Consistent marginals for a spin-½ chain with XXZ, ZXX and Z terms

Each site n ∈ ℤ has a spin ½, with Pauli matrices Xₙ, Yₙ, Zₙ, and

H = Σₙ [−XₙXₙ₊₁Zₙ₊₂ − ZₙXₙ₊₁Xₙ₊₂ + 2 Zₙ].

Bound the ground-state energy per site, e, by requiring a cluster's density matrix to look translation invariant.

Gaps and percentages come from the printed, rounded numbers, unless stated otherwise.

On sites 1…4, sharing each term equally among its copies gives

K = −(1/2) (X₁X₂Z₃ + X₂X₃Z₄ + Z₁X₂X₃ + Z₂X₃X₄) + (1/2) (Z₁ + Z₂ + Z₃ + Z₄),

whose translates add up to H. The sectors of K begin at −2.6131 for even parity of the number of steps down from all spins up and −2.288 for odd. The lowest is a root of λ⁴ − 8λ² + 8. So e ≥ −2.614 (bounds are verified and rounded outwards). Averaged over translations, the true state has the same reduced density matrix (marginal) on sites 1, 2, 3 and on 2, 3, 4, and minimizing ⟨K⟩ under that condition raises the bound to −2.450. To see what matters, each row below requires one more operator to have the same mean on all its copies in the cluster. Each was picked for its gain and simplicity, from up to 13 tried at that step.

operator | copies' means in the previous optimal density matrix | e ≥ | part of the full gain so far
Zₙ | −0.92, −0.65, −0.65, −0.92 | −2.450 | 100%

The multipliers of these conditions add terms that cancel between translates. Rounded, they give the certificate

K′ = −0.5 X₁X₂Z₃ − 0.5 X₂X₃Z₄ − 0.5 Z₁X₂X₃ − 0.5 Z₂X₃X₄ + Z₂ + Z₃.

The sectors of K′ begin at −√6 ≈ −2.4495 for even parity and −2.288 for odd. So e ≥ −2.450.

On sites 1…5, equal shares give −2.5392, and equal marginals on 1…4 and on 2…5 give −2.4034.

operator | copies' means in the previous optimal density matrix | e ≥ | part of the full gain so far | lost if only this row is dropped (from unrounded values)
Zₙ | −0.95, −0.79, −0.66, −0.79, −0.95 | −2.4205 | 87% | 21%
XₙXₙ₊₁ | −0.359, −0.320, −0.320, −0.359 | −2.4143 | 92% | 8%
YₙZₙ₊₁Yₙ₊₂ | 0.02, 0.12, 0.02 | −2.4100 | 95% | 0.1%
ZₙYₙ₊₁Yₙ₊₂ | −0.330, −0.356, −0.321 | −2.4080 | 97% | 3%
ZₙZₙ₊₁ | 0.839, 0.861, 0.852, 0.856 | −2.4051 | 99% | 2%

Rounded, the multipliers of these conditions give

K″ = −0.35 X₁X₂Z₃ − 0.3 X₂X₃Z₄ − 0.35 X₃X₄Z₅ − 0.35 Z₁X₂X₃ − 0.3 Z₂X₃X₄ − 0.35 Z₃X₄X₅ − 0.25 Z₁ + 0.75 Z₂ + 1.55 Z₃ + 0.1 Z₄ − 0.15 Z₅ − 0.25 X₁X₂ + 0.25 X₂X₃ + 0.25 X₃X₄ − 0.25 X₄X₅ − 0.05 Y₂Z₃Y₄ + 0.05 Y₃Z₄Y₅ + 0.25 Z₁Y₂Y₃ − 0.3 Z₂Y₃Y₄ + 0.05 Z₃Y₄Y₅ − 0.15 Z₁Z₂ + 0.5 Z₂Z₃ − 0.25 Z₃Z₄ − 0.1 Z₄Z₅.

The sectors of K″ begin at −2.392 for even parity and −2.4130 for odd. So e ≥ −2.4130. The last row's −2.4051 uses the multipliers before rounding, and the full −2.4034 uses all the conditions, in separate certificates.

Matrix-product states of bond dimension χ give e ≤ −2.380 (χ = 2), −2.40209 (χ = 4) and −2.40223 (χ = 8 to 32). The best product state found has −2.17732, so the correlation energy is about 0.22491. The table's three lower bounds impose no condition, equal means for the terms of H, and equal marginals. The gap from the third to −2.40223 is given relative to the correlation energy.

cluster | states | no condition | terms of H | marginals | gap | time
1, 2, 3 | 8 | −2.717 | −8/3 | −8/3 | 118% | 0.03 s
1…4 | 16 | −2.614 | −2.450 | −2.450 | 21% | 0.04 s
1…5 | 32 | −2.5392 | −2.4101 | −2.4034 | 0.52% | 0.05 s
1…6 | 64 | −2.501 | −2.4054 | −2.40259 | 0.16% | 0.09 s
1…7 | 128 | −2.483 | −2.40322 | −2.40252 | 0.13% | 0.6 s

Hence −2.40252 ≤ e ≤ −2.40223. The lower bound comes from the marginals on sites 1…7, by a separate certificate that is not printed. On sites 1…7, operators outside H close 71% of the gap left at −2.40322.

uncertified mean | optimum on 4 spins | on 7 | trial state
XₙXₙ₊₁Zₙ₊₂ | 0.408 | 0.339 | 0.338
ZₙXₙ₊₁Xₙ₊₂ | 0.408 | 0.339 | 0.338
Zₙ | −0.816 | −0.863 | −0.863

The optimum has entropy under 0.01 bits on sites 1…4 but 0.44 on 1, 2, 3, a drop that no translation-invariant state can have. On 1…7 the drop is 0.36 bits.

With coefficient g on O = Zₙ, equal marginals within sites 1…6 and freshly optimized trial states with χ ≤ 16 give:

g | e ≥ | e ≤ | product state | gap | ⟨O⟩ at the optimum | in the trial state
0.5 | −1.284 | −1.248 | −1.076 | 21% | −0.500 | −0.622
1 | −1.5985 | −1.5920 | −1.4142 | 3.7% | −0.720 | −0.741
2 | −2.40259 | −2.40223 | −2.17732 | 0.16% | −0.862 | −0.863
3 | −3.297249 | −3.297209 | −3.042903 | 0.016% | −0.920 | −0.920
4 | −4.233210 | −4.233201 | −4.000000 | 0.0039% | −0.949 | −0.949